The lowest σ level of NC¹²⁺ at R = 0.34, by local energies

In atomic units and in the 3D continuum, one electron has h = −∇²/2 − 7/r₁ − 6/r₂, with the two centres fixed 0.34 apart. Bound its lowest energy E.

Final and intermediate bounds are rounded outwards (lower ones down, upper ones up), with their coefficients and those of P rounded in the safe direction. Gaps come from the printed bounds.

1. The united atom. Giving the centres 7/13 and 6/13 of the kinetic energy makes h an average of two atoms of charge 13: E ≥ −13²/2 = −84.5.

2. Separation. Put ξ = (r₁ + r₂)/0.34, η = (r₂ − r₁)/0.34, x = (1 − η)/2 and ψ = (ξ + c)^σ·e^(βη − pξ)P(x), with σ = 4.42/(2p) − 1. Then hψ/ψ + 2p²/0.34² = (GP/P − f)/(2r₁r₂), where y = 1/(ξ + c),
f = σ[2pc + σ + 1 − 2(p(c² − 1) + cσ)y + (σ − 1)(c² − 1)y²] and GP = x(1 − x)(4(p² − β²)P + 4βP′ − P″) + (1 − 2x)((2β − 0.34)P − P′).
By Barta's inequality, P > 0 and GP ≥ P·max f prove that h is at least −2p²/R², with R the distance between the centres. P comes from the power series, and a polynomial is nonnegative on [0, 1] if its coefficients' running sums are.
At p = 1.9, σ = 4.42/3.8 − 1 ≈ 0.16316, and c = 1 gives f ≤ 0.81 − 0.05y ≤ 0.81 for 0 < y ≤ 1/2.
With β = 0.5, P = 1 − 0.2x + 2.8x² has GP − 0.81P = 0.05 + 0.15x + 12.116x² + 25.424x³ − 37.632x⁴, with running sums 0.05, 0.2, 12.316, 37.74, 0.108.
So E ≥ −2·1.9²/0.34² = −18050/289 ≥ −62.457.
At p = 1.68, σ = 4.42/3.36 − 1 ≈ 0.31548, and c = 0.9 gives f ≤ 1.370 + 0.023y + 0.042y² ≤ 1.394 for 0 < y ≤ 1/1.9.
With β = 0.5, P = 1 − 0.8x + 1.6x² − 0.2x³ + 0.8x⁴ has GP − 1.394P = 0.066 − 0.0432x + 0.76032x² − 0.07016x³ + 4.75552x⁴ + 2.8336x⁵ − 8.23168x⁶, with running sums 0.066, 0.0228, 0.78312, 0.71296, 5.46848, 8.30208, 0.0704.
So E ≥ −2·1.68²/0.34² = −14112/289 ≥ −48.831.
At p = 1.64, σ = 4.42/3.28 − 1 ≈ 0.34756, and c = 0.9 gives f ≤ 1.495 + 0.044y² ≤ 1.508 for 0 < y ≤ 1/1.9.
With β = 0.5, P = 1 − 0.85x + 1.44x² − 0.23x³ + 0.67x⁴ + 0.14x⁵ has GP − 1.508P = 0.002 − 0.0008x + 0.01784x² + 0.020976x³ + 0.078912x⁴ + 8.01944x⁵ − 6.756752x⁶ − 1.366176x⁷, with running sums 0.002, 0.0012, 0.01904, 0.040016, 0.118928, 8.138368, 1.381616, 0.01544.
So E ≥ −2·1.64²/0.34² = −13448/289 ≥ −46.533.
At p = 1.621, σ = 4.42/3.242 − 1 ≈ 0.36336, and c = 0.9 gives f ≤ 1.5556 − 0.0138y + 0.0440y² ≤ 1.5606 for 0 < y ≤ 1/1.9.
With β = 0.5, P = 1 − 0.901x + 1.349x² − 0.313x³ + 0.554x⁴ + 0.06x⁵ + 0.151x⁶ has GP − 1.5606P = 0.0004 + 0.0020046x + 0.003828436x² + 0.0059768x³ − 0.002329768x⁴ − 0.007657012x⁵ + 2.640590784x⁶ − 1.145858676x⁷ − 1.436095164x⁸, with running sums 0.0004, 0.0024046, 0.006233036, 0.012209836, 0.009880068, 0.002223056, 2.64281384, 1.496955164, 0.06086.
So E ≥ −2·1.621²/0.34² ≥ −45.461.

3. A trial state. Take e^(−1.47ξ)Y with Y = 1 + 0.3η + 0.6η² + 0.08η³. The volume element is (ξ² − η²)dξ dη. So for charges Z₁ and Z₂ and a decay rate w in ξ, ⟨h⟩ = 2⟨w²(ξ² − 1) + (1 − η²)Y′²/Y² − R(Z₁ + Z₂)ξ − R(Z₁ − Z₂)η⟩/(R²⟨ξ² − η²⟩), with separate averages over ξ and η. The weight e^(−2.94ξ) on ξ > 1 gives ⟨ξ⟩ = 197/147 and ⟨ξ²⟩ = 41309/21609. Also
Y² = 1 + 0.6η + 1.29η² + 0.52η³ + 0.408η⁴ + 0.096η⁵ + 0.0064η⁶ and (1 − η²)Y′² = 0.09 + 0.72η + 1.494η² − 0.144η³ − 1.5264η⁴ − 0.576η⁵ − 0.0576η⁶.
The weight Y² has mean 26469/17500 on |η| < 1, and gives ⟨η⟩ = 5560/26469, ⟨η²⟩ ≈ 0.429966 and ⟨(1 − η²)Y′²/Y²⟩ = 8006/44115. So
⟨h⟩ ≈ 2(1.47²·0.91166 + 0.181480 − 4.42·1.34014 − 0.34·0.210057)/(0.34²(1.91166 − 0.429966)), and ⟨h⟩ ≤ −44.876.

Result: −45.461 ≤ E ≤ −44.876. Relative to the trial state's total binding, 44.876, the gaps are 88.3% (united atom), 39.2% (P of degree 2), 8.8% (P of degree 4), 3.7% (P of degree 5) and 1.3% (P of degree 6). Numerical separation gives −44.893 (uncertified), 0.568 above the lower bound and 0.017 below the upper. At p = 1.621, the best functions of ξ and η would have max f ≈ 1.55853 and min GP/P ≈ 1.60717 (uncertified), where the proof has 1.5606 for both.
With the centres' own energy 42/0.34, the total lies between 78.068 and 78.654, at least 102.568 above the separated limit −49/2.

Second case. One electron has h = −∇²/2 − 7/r₁ − 6/r₂, with the two centres fixed 0.51 apart.

1. The united atom. As in the last case.

2. Separation. Put ξ = (r₁ + r₂)/0.51, η = (r₂ − r₁)/0.51, x = (1 − η)/2 and ψ = (ξ + c)^σ·e^(βη − pξ)P(x), with σ = 6.63/(2p) − 1. Then hψ/ψ + 2p²/0.51² = (GP/P − f)/(2r₁r₂), where y = 1/(ξ + c),
f = σ[2pc + σ + 1 − 2(p(c² − 1) + cσ)y + (σ − 1)(c² − 1)y²] and GP = x(1 − x)(4(p² − β²)P + 4βP′ − P″) + (1 − 2x)((2β − 0.51)P − P′).
At p = 2.6, σ = 6.63/5.2 − 1 = 0.275, and c = 1 gives f ≤ 1.79 − 0.15y ≤ 1.79 for 0 < y ≤ 1/2.
With β = 0.8, P = 1 − 0.7x + 4.7x² + 1.9x³ + 8.2x⁴ has GP − 1.79P = 0.35x + 0.04x² + 0.376x³ + 172.294x⁴ + 31.388x⁵ − 200.736x⁶, with running sums 0, 0.35, 0.39, 0.766, 173.06, 204.448, 3.712.
So E ≥ −2·2.6²/0.51² ≥ −51.99.
At p = 2.33, σ = 6.63/4.66 − 1 ≈ 0.42275, and c = 0.9 gives f ≤ 2.375 + 0.053y + 0.047y² ≤ 2.416 for 0 < y ≤ 1/1.9.
With β = 1, P = 1 − 0.93x + 2.5x² + 0.55x³ + 2.87x⁴ + 2.32x⁵ + 2.79x⁶ has GP − 2.416P = 0.004 + 0.01678x + 0.035292x² + 0.085208x³ − 0.12204x⁴ + 0.039272x⁵ + 118.49928x⁶ − 66.947868x⁷ − 49.426524x⁸, with running sums 0.004, 0.02078, 0.056072, 0.14128, 0.01924, 0.058512, 118.557792, 51.609924, 2.1834.
So E ≥ −2·2.33²/0.51² ≥ −41.75.

3. A trial state. Take e^(−2ξ)Y with Y = 1 + 0.6η + 1.4η² + 0.5η³. The weight e^(−4ξ) on ξ > 1 gives ⟨ξ⟩ = 5/4 and ⟨ξ²⟩ = 13/8. Also
Y² = 1 + 1.2η + 3.16η² + 2.68η³ + 2.56η⁴ + 1.4η⁵ + 0.25η⁶ and (1 − η²)Y′² = 0.36 + 3.36η + 9.28η² + 5.04η³ − 7.39η⁴ − 8.4η⁵ − 2.25η⁶.
The weight Y² has mean 27311/10500 on |η| < 1, and gives ⟨η⟩ = 11928/27311, ⟨η²⟩ = 42803/81933 and ⟨(1 − η²)Y′²/Y²⟩ = 17366/27311. So
⟨h⟩ ≈ 2(2²·0.625 + 0.63586 − 6.63·1.25 − 0.51·0.43675)/(0.51²(1.625 − 0.52241)), and ⟨h⟩ ≤ −37.48.

Result: −41.75 ≤ E ≤ −37.48. Relative to the trial state's total binding, 37.48, the gaps are 125% (united atom), 38.7% (P of degree 4) and 11.4% (P of degree 6). Numerical separation gives −37.53 (uncertified). At p = 2.33, the best functions of ξ and η would have max f ≈ 2.4099 and min GP/P ≈ 2.9938 (uncertified), where the proof has 2.416 for both.
With the centres' own energy 42/0.51, the total lies between 40.60 and 44.88, at least 65.1 above the separated limit −49/2.